Two fermions and an impurity in a one-dimensional trap

Two identical fermions A of mass 6 and an atom B of mass 1 move on a continuous line, each in a harmonic trap with ħ = ω = 1. Pairs repel by gδ(x − x′), with g(AB) = 2. E is the second level of even parity of the internal motion, without the centre of mass's ½.

Bounds are rounded outwards (lower ones down, upper ones up). Gaps come from the printed numbers.

In mass-scaled coordinates this is a plane oscillator, where a pair of reduced mass μ makes a δ line of strength γ = g√μ: 2√(6/7) = 1.8516 for AB. Each ordering fills a wedge of angle φ, with cos²φ = 3 × (6/7)/6² = 1/14 (74.50°) for AAB and cos²φ = (6/7) × (6/7)/1² = 36/49 (31.00°) for ABA. Free levels are 3, 5, 5, 7, 7, 7, 9, 9, …, and hard cores on all three pairs give 3 + 180°/74.50° in AAB, so 5 ≤ E ≤ 5.417.

In the free states with (3, 1) and (1, 3) quanta along and across AA, √π V = 2 × 1.8516 × [[0.2333, −0.1220], [−0.1220, 0.3755]] ≈ [[0.864, −0.452], [−0.452, 1.391]], with eigenvalues 0.604 and 1.651, so first order estimates 5 + 0.604/√π = 5.341.

Weinstein weakens each line by letting it act on only n Hermite modes. With G their free resolvent, each negative eigenvalue of 1/γ + G(ε) is a level lifted above ε. One mode for each line lifts this level by less than 0.01.

Rayleigh–Ritz with polynomials in each wedge's polar coordinates gives upper bounds. Gaps are relative to the shift from 5, about 0.191.
n | trial functions | lower | upper | gap | time
1 | hard cores | 5.00 | 5.42 | 220% | 30 ms
2 | hard cores | 5.06 | 5.42 | 188% | 50 ms
4 | 36 | 5.19124 | 5.19156 | 0.17% | 70 ms
8 | 78 | 5.1914446 | 5.1914539 | 0.0049% | 90 ms
16 | 170 | 5.19145302 | 5.19145367 | 0.00034% | 0.22 s
So 5.19145302 ≤ E ≤ 5.19145367.

The same methods enclose the other low levels of this symmetry.
level | free | bounds (lower at n = 8) | all cores hard
lowest | 3 | [3.212231, 3.212234] | 1 + 180°/74.50° ≈ 3.416 in AAB
third | 5 | [5.482664, 5.482665] | 1 + 360°/74.50° ≈ 5.832 in AAB
fourth | 7 | [7.176517, 7.176543] | 5 + 180°/74.50° ≈ 7.416 in AAB
fifth | 7 | [7.449074, 7.449076] | 3 + 360°/74.50° ≈ 7.832 in AAB
sixth | 7 | [7.704032, 7.704058] | 1 + 540°/74.50° ≈ 8.248 in AAB

Scaling all couplings:
g(AB) | lower at n = 16 | upper
0.2 | 5.0317163 | 5.0317164
1 | 5.1231651 | 5.1231653
4 | 5.2635281 | 5.2635307
20 | 5.373601 | 5.373615